The occupation of 17a′ in triplet HOAs from energy bounds alone

HOAs lies in the yz plane, with z pointing from O to As and H on the +y side. It has O–H = 0.97 Å, O–As = 1.80 Å and ∠HOAs = 112°. Ĥ is the Coulomb Hamiltonian of 10 electrons (32 more are frozen) in 8 orbitals: 13a′² 14a′² 5a″² 15a′² 16a′¹ 6a″¹ of Hartree–Fock (ROHF) in cc-pVDZ, and the 2 virtual combinations closest to the STO-3G space. Its rounded integrals define a finite-basis problem, not the continuum one. Energies are in mEh, with totals counted from E(ROHF) = −2309.600 Eh. The spin-averaged Fock levels are 13a′ −757 (56% on As), 14a′ −617 (64% on O), 5a″ −518 (93% on O), 15a′ −486 (55% on O), 16a′ −142 (97% on As), 6a″ −130 (94% on As), 17a′ 302 (67% on As) and 18a′ 580 (59% on H). Percentages are uncertified weights of orbitals on atoms and, below, of vectors in excitations i → a of the ROHF determinant (only the largest are listed).

ψ is the lowest of 768 ³A″ states (in Cs), and A is the occupation of 17a′, the number of electrons in that orbital. Operators are projected on these states. Enclose ⟨A⟩ in ψ from the concavity of the lowest energy of Ĥ + λA, using a sharp floor under the second level and these trial states, found anew at each λ in fixed orbitals: configuration interaction truncated by excitation rank. Bounds are rounded outwards. Widths are taken from the printed bounds; other table entries, intermediate steps and diagnostics use unrounded values.

As exceptions, the worked example's bounds on ⟨A⟩, its δ, each λ* and ratios quoted in the text come from the printed numbers. The Ritz bound U is rounded up, and Temple's L down.

The ROHF value is 0. A's spectrum lies between A₋ = 0 and A₊ = 2. With ψ as a trial state, the lowest ³A″ level of Ĥ + λA obeys E₀(λ) ≤ E₀(0) + λ⟨A⟩. So ⟨A⟩ is enclosed by a Ritz bound U ≥ E₀(0) and Temple's L = E − σ²/(β − E) ≤ E₀(±λ), where E and σ are a trial state's mean energy and spread. β is the second level (at λ = 0, 91% 15a′ → 16a′) rounded down, and is proved by an untimed Cholesky factorization after lifting the lowest state. λ is in mEh.

CISDT (453 functions) has U = −40.27. At λ = 500, L = −31.307 − 27.510²/(178 + 31.307) ≈ −34.93, so ⟨A⟩ ≥ (−34.93 + 40.27)/500 ≈ 0.01. At λ = −100, L = −43.930 − 38.902²/(129 + 43.930) ≈ −52.69, so ⟨A⟩ ≤ (−40.27 + 52.69)/100 ≈ 0.13.
λ | E | σ | β | L | ⟨A⟩
−500 | −381.82 | 155 | −349 | −1113.26 | ≤ 2.15
−200 | −49.45 | 44.4 | 27 | −75.21 | ≤ 0.18
−100 | −43.93 | 38.9 | 129 | −52.69 | ≤ 0.13
−50 | −41.94 | 37.0 | 162 | −48.67 | ≤ 0.17
−20 | −40.91 | 36.1 | 164 | −47.26 | ≤ 0.35
0 | −40.27 | 35.5 | 165 | −46.41 | –
100 | −37.59 | 33.0 | 169 | −42.88 | ≥ −0.03
200 | −35.52 | 31.2 | 172 | −40.21 | ≥ 0.00
500 | −31.31 | 27.5 | 178 | −34.93 | ≥ 0.01
1000 | −27.43 | 24.1 | 183 | −30.20 | ≥ 0.01
2000 | −23.73 | 20.9 | 187 | −25.81 | ≥ 0.00

Summed over excited states, the uncertified curvature −E₀″(0) is χ = 2×0.0290²/396 (73% 15a′ → 17a′) + 2×0.0376²/493 (52% 15a′ → 17a′) + 2×0.0516²/757 (23% 14a′ 15a′ → 16a′ 17a′) + 2×0.0528²/1038 (7.5% 15a′² → 17a′²) + … ≈ 9.91×10⁻⁵. If the uncertainty δ = U − L(0) = 6.14 and χ stayed constant, ±λ would give a width of 2δ/λ + χλ, which is least, 0.070, at λ* = √(12.28/(9.91×10⁻⁵)) ≈ 350. At the two best λ, though, E − L is 3.6 and 8.8. Of the actual 0.12, rounding aside, about 78% comes from the errors of L, 17% from curvature and the rest from the error of U. Upper bounds E cannot replace L: doing so at λ = ±10 would claim [0.03036, 0.03131], and miss the true 0.03190.

For each trial space, trying round λ in a range set by λ*, the excitation gap and A's spread, and with the width in units of 0.0319, the distance from ROHF's 0 to the uncertified true 0.0319:
trial | dimension | ms each | δ | λ* | best λ tried | lower | upper | width
ROHF | 1 | <0.1 | 360 | 2700 | 2000, −100 | A₋ | A₊ | 63
CIS | 25 | 0.5 | 350 | 2700 | 2000, −100 | A₋ | A₊ | 63
CISD | 161 | 3 | 16 | 570 | 1000, −100 | 0.00 | 0.27 | 8.5
CISDT | 453 | 17 | 6.1 | 350 | 500, −100 | 0.01 | 0.13 | 3.8
CISDTQ | 699 | 57 | 0.29 | 77 | 100, −50 | 0.025 | 0.042 | 0.53
CISDTQ5 | 765 | 81 | 0.00084 | 4.1 | ±5 | 0.03148 | 0.03232 | 0.026

From CISDT to CISDTQ5, δ shrinks 7300-fold and the width 140-fold. The largest changes of occupation from ROHF are 13a′ −0.012, 14a′ −0.014, 15a′ −0.027, 17a′ +0.032 and 18a′ +0.020 (uncertified).

Varying O–As, with new orbitals but λ kept near its best value above, CISDTQ5 gives:
O–As | ROHF value | β − U | δ | λ | lower | upper
1.60 Å | 0 | 224 | 0.0011 | 10, −5 | 0.01730 | 0.01796
1.80 Å | 0 | 206 | 0.00084 | ±5 | 0.03148 | 0.03232
2.10 Å | 0 | 160 | 0.00060 | ±2 | 0.0717 | 0.0731
2.40 Å | 0 | 113 | 0.00040 | ±2 | 0.1539 | 0.1567
2.90 Å | 0 | 77 | 6.1×10⁻⁵ | ±2 | 0.4117 | 0.4197

So ⟨A⟩ rises at each step from 1.60 Å to 2.90 Å.